Delsarte–Yudin bounds for 72 particles on the sphere S³ with the long-range repulsion −r

N = 72 classical particles lie on the unit sphere in ℝ⁴, and r is the chord between two. The energy E sums −r over all 2556 pairs, and E₀ is its minimum.

Bounds are rounded outwards (lower ones down, upper ones up). Gaps come from the printed bounds, and shares of the gap are rounded so that they add up.

With t = x·y = 1 − r²/2, a pair has f(t) = −(2 − 2t)^(1/2). The zonal polynomials of S³ are P₁ = t, P₂ = (4t² − 1)/3, P₃ = 2t³ − t, P₄ = (16t⁴ − 12t² + 1)/5, P₅ = (16t⁵ − 16t³ + 3t)/3, P₆ = (64t⁶ − 80t⁴ + 24t² − 1)/7, … By the addition theorem, each structure factor S_k = 1 + (1/36) Σ_pairs P_k(t) is a sum of squares. For h = Σ c_k P_k,
E = 2592 c₀ − 36 h(1) + Σ_pairs (f − h) + 36 Σ_(k≥1) c_k S_k,
so E₀ ≥ 2592 c₀ − 36 h(1) if h ≤ f and c₁, c₂, … ≥ 0.

Where should h touch f? The uniform moments are ⟨t^j⟩ = 0, 1/4, 0, 1/8, 0, 5/64, 0, 7/128, 0, … If S₁ to S_m vanished, a particle's 71 partners would have Σ t^j = 72⟨t^j⟩ − 1 = −1, 17, −1, 8, −1, 37/8, −1, 47/16, −1, … up to j = m. Rule m, the Gauss or Radau quadrature for these sums, puts w partners at each root t of a polynomial. As f's derivatives are nonnegative, its Hermite interpolant there is an h ≤ f. Each has c_k ≥ 0, and proves E₀ ≥ 36 Σ w f. The last column is the rule's own 1 + Σ w P_(m+1)(t), which no real configuration can make negative. All entries are calculated from the unrounded t and w.
m | polynomial | t (w) | f(t) | lower bound | S_(m+1)
1 | 71t + 1 | −0.014 (71) | −1.424 | −3641 | −23
2 | (t + 1)(35t − 8) | −1 (14.02), 8/35 (56.98) | −2.000, −1.242 | −3557.5 | −25
3 | 67t² + 3t − 16 | −0.512 (34.9), 0.467 (36.1) | −1.739, −1.033 | −3526.6 | −12
4 | (t + 1)(48t² − 13t − 8) | −1 (4.92), −0.295 (38.88), 0.566 (27.2) | −2.000, −1.609, −0.9322 | −3519.43 | −13
5 | 58t³ + 6t² − 27t − 1 | −0.718 (17.05), −0.037 (34.73), 0.652 (19.22) | −1.854, −1.440, −0.8348 | −3515.84 | −7.4
6 | (t + 1)(104t³ − 24t² − 39t + 4) | −1 (2.22), −0.561 (22.42), 0.099 (30.86), 0.692 (15.5) | −2.000, −1.767, −1.342, −0.7846 | −3514.767 | −6.9
7 | 168t⁴ + 40t³ − 111t² − 15t + 8 | −0.823 (8.88), −0.359 (23.83), 0.223 (25.57), 0.722 (12.72) | −1.910, −1.649, −1.247, −0.7458 | −3514.272 | −3.2
8 | (t + 1)(320t⁴ − 8t³ − 192t² + 3t + 12) | −1 (1.06), −0.723 (12.22), −0.258 (23.15), 0.275 (22.83), 0.732 (11.75) | −2.000, −1.857, −1.586, −1.204, −0.7325 | −3514.1635 | −0.54
9 | 272t⁵ + 240t⁴ − 176t³ − 144t² + 15t + 9 | −0.957 (1.85), −0.695 (12.32), −0.243 (22.7), 0.280 (22.47), 0.732 (11.67) | −1.978, −1.841, −1.576, −1.200, −0.7315 | −3514.1575 | 7.3
At m = 10, the rule has a root outside (−1, 1). Rule 9 has S₁₁ = 3.0, S₁₂ = −4.2, S₁₃ = 0.74, S₁₄ = 0.93, S₁₅ = 0.93.

For an explicit h of degree 5, round the nodes to −0.7, −0.7, 0, 0, 0.7, 0.7 (doubled where h is tangent). Calculated unrounded and shown to 5 decimals, f's divided differences are
order 0: −1.84391, −1.84391, −1.41421, −1.41421, −0.7746, −0.7746
order 1: 0.54233, 0.61385, 0.70711, 0.91374, 1.29099
order 2: 0.10218, 0.13322, 0.29519, 0.53894
order 3: 0.04435, 0.11569, 0.34821
order 4: 0.05096, 0.16609
order 5: 0.08224
h = −1.84391 + 0.54233(t + 0.7) + 0.10218(t + 0.7)² + 0.04435(t + 0.7)²t + 0.05096(t + 0.7)²t² + 0.08224(t + 0.7)²t²(t − 0.7)
= −1.41421 + 0.70711t + 0.16103t² + 0.07539t³ + 0.10852t⁴ + 0.08224t⁵
= −1.36039 + 0.7705 P₁ + 0.18182 P₂ + 0.07882 P₃ + 0.03391 P₄ + 0.01542 P₅.
Here f − h = (t + 0.7)²t²(t − 0.7)² f⁽⁶⁾(ξ)/720 ≥ 0, h(1) = −0.27992 and E₀ ≥ −3516.1.

Rule 9 violates S₁₂ ≥ 0. Linear programs go further, with h ≤ f proved in interval arithmetic.
degree | k > 9 held at S_k ≈ 0 | nearest shells t (w) with w ≥ 0.01, uncertified | lower bound | next S_k ≤ −0.002 (k ≤ 28) | seconds
12 | 12 | −0.164 (15.16), 0.289 (21.57), 0.733 (11.57) | −3514.1521 | S₁₃ = −1.8 | 0.08
13 | 11, 12, 13 | −0.016 (8.29), 0.302 (19.86), 0.734 (11.48) | −3514.1480 | S₁₄ = −0.91 | 0.08
14 | 11, 12, 13, 14 | 0.057 (8.4), 0.315 (18.13), 0.735 (11.4) | −3514.1447 | S₁₅ = −0.68 | 0.08
15 | 11, 12, 13, 14, 15 | 0.111 (8.97), 0.325 (16.38), 0.735 (11.36) | −3514.1431 | S₁₉ = −1.2 | 0.09
28 | 11, 12, 13, 14, 15, 19, 23, 24 | 0.145 (9.22), 0.331 (15.16), 0.735 (11.35) | −3514.1427 | – | 0.1

The best of 1000 numerical descents has, numerically, 38 kinds of site, with t from −0.996 to 0.798. Its verified energy gives −3514.1427 ≤ E₀ ≤ −3514.0729. Random positions average −3471.36, so the correlation energy (the amount that the upper bound saves) is 42.71. Relative to the correlation energy, the gap is 297% at degree 1, 102% at 2, 29% at 3, 13% at 4, 4.1% at 5, 1.6% at 6, 0.47% at 7, 0.21% at 8, 0.20% at 9, 0.19% at 12, 0.18% at 13, 0.17% at 14, 0.16% at 15 and 0.16% at 28.

Of the remaining gap of 0.0698, Σ (f − h) supplies 44.9% (all shares are uncertified, and from unrounded values). Here the trial's pairs are assigned to the relaxed optimum's nearest shell in t, for the first 7 of 9:
r | partners, relaxed | partners, trial | share of gap
0.728 | 11.3 | 11.69 | 40.0%
1.157 | 15.2 | 14.31 | 3.3%
1.308 | 9.22 | 10.39 | 0.1%
1.536 | 8.05 | 8.39 | under 0.1%
1.624 | 11.7 | 7.22 | under 0.1%
1.664 | 3.21 | 6.58 | under 0.1%
1.814 | 2.02 | 4.44 | under 0.1%
The S_k supply 55.1%, with 19.3% from those that the next table leaves out. Forbidding P_k at degree 28 adds the last column to the relative gap. A 0 means zero within the solvers' tolerance.
k | c_k | relaxed S_k | trial S_k | share of gap | loss
1 | 0.773 | 0 | 2.3×10⁻⁹ | under 0.1% | 2500%
2 | 0.187 | 0 | 5.6×10⁻⁶ | under 0.1% | 242%
7 | 0.00409 | 0 | 0.033 | 7.0% | 1.2%
8 | 0.00105 | 0 | 0.15 | 8.4% | 0.16%
9 | 0 | 0.49 | 1.8 | 0% | 0
10 | 0 | 7.3 | 4.4 | 0% | 0
11 | 0.000248 | 0 | 0.67 | 8.6% | 0.0035%
12 | 0.000437 | 0 | 0.52 | 11.8% | 0.025%

No slack term can exceed the gap, so a ground state has every r ≥ 0.22 (by interval bounds on the last f − h; the trial's least is 0.636) and S₁ ≤ 0.0698/(36c₁) ≤ 0.0026, or |Σx| ≤ 0.44.